Dicke model of 10 + 1 qubits with a diamagnetic term

Qubits with Pauli matrices X, Y, Z form groups of N = 10 and 1, and Σₛ sums over group s. They couple to an untruncated mode through q = a + a† and yₛ = ΣₛXᵢ/√Nₛ. In units of a's quantum,
H = a†a + 0.125Σ₁Zᵢ + 0.5Σ₂Zᵢ + 0.25q² + 0.6qy₁ + 0.2qy₂.
Enclose the ground energy E over all spin sectors, and ⟨q²⟩.

Bounds are rounded outwards (lower ones down, upper ones up), and product states' energies are rounded up. Gaps come from the printed numbers.

With |A|² = A†A, a†a = |a − a†|²/4 + q²/4 − 1/2, so the commuting coordinates x = (q, y₁, y₂) have the potential xᵀKx/4, with K = [2, 1.2, 0.4; 1.2, 0, 0; 0.4, 0, 0]. The qubits' splittings are Δ = 0.25, 1. If each group were an oscillator (Holstein–Primakoff), the squared frequencies would be the eigenvalues of diag(1, 0.25, 1)(K + diag(0, 0.25, 1)), so z³ − 3.0625z² + 1.6675z + 0.245 = 0 and z ≈ −0.120, 0.896, 2.29. A negative root means that ⟨X⟩ = 0 is unstable at large N, so there is no estimate. A product state with ⟨X⟩ = 0.946, 0.608, and each mode in its best Gaussian state, gives E ≤ −2.4315. Ritz's method on 682 permutation-symmetric states about ⟨X⟩ = 0 gives E ≤ −2.4532, a gain of C ≈ 0.0217.

From below, subtract |A|²/4 for one operator A on each mode and each qubit, as if the ground state were a Gaussian in x.
For a: A = (a − a†) + 1.404q + 0.861y₁ + 0.182y₂. Its commutator leaves (1.404 − 1)/2 = 0.202.
For a qubit of group 1: A = −icY + 0.877(X − y₁/√10) + (0.106q + 0.086y₁ − 0.023y₂)/√10. Its own X has the weight 0.877 + (0.086 − 0.877)/10 = 0.7979, so c = 0.25/0.7979 ≈ 0.31332 makes the commutator supply 0.125Z. In the sum over the group, Σ(X − y/√N)² = N − y² and its cross terms cancel, so the group costs 10(c² + 0.877²)/4 ≤ 2.1683.
For the single qubit: A = −icY + 0.131q − 0.138y₁ + 1.116y₂, with c = 1/1.116. Adding 1.132²(y₂² − 1)/4 = 0 makes its cost (c² + 1.132²)/4 ≤ 0.5211.
Let W's rows be the linear forms in x that end each A. What is left of K is
K + diag(0, 0.877², 1.132²) − WᵀW = [0.000387, 0.000118, 0.000714; 0.000118, 0.001368, −0.000716; 0.000714, −0.000716, 0.002315].
That is positive semidefinite, with the nonzero pivots 3.9e-4, 0.0013, 3.4e-4, so E ≥ 0.202 − 2.1683 − 0.5211 = −2.4874.

With more digits, and with parts of W left out:
restriction | lower bound | gap/C | time
no x in the mode's A (adiabatic) | −3.139 | 32 | 10 ms
W diagonal | −3.380 | 43 | 10 ms
no q in the qubits' A | −2.492 | 1.8 | 10 ms
no y in the mode's A | −3.074 | 29 | 10 ms
no restriction | −2.4848 | 1.5 | 10 ms

Re-optimized squares give H + 0.05q² ≥ −2.2904 and H − 0.05q² ≥ −2.724. Subtracting E ≤ −2.4532 and dividing shows 3.256 ≤ ⟨q²⟩ ≤ 5.416 in the ground state, where a's vacuum has 1.

With one thing changed, and C taken afresh in each row:
change | product state's ⟨X⟩ | its energy | oscillator estimate | E | gap/C
mode–qubit couplings × 0.25 | 0, 0 | −1.5428932 | −1.5537675 | [−1.5537075, −1.5537038] | 3.4e-4
× 0.5 | 0, 0 | −1.54289 | −1.59890 | [−1.59577, −1.59538] | 0.0074
× 0.75 | 0.807, 0.338 | −1.720 | unstable | [−1.803, −1.774] | 0.54
× 1.5 | 0.99, 0.88 | −4.9548 | unstable | [−4.9830, −4.9630] | 2.4
× 2 | 0.997, 0.958 | −8.7130 | unstable | [−8.7304, −8.7166] | 3.8
each N × 4 | 0.946, 0.608 | −10.347 | unstable | [−10.397, −10.367] | 1.5
each N × 20 | 0.946, 0.608 | −52.566 | unstable | [−52.615, −52.586] | 1.5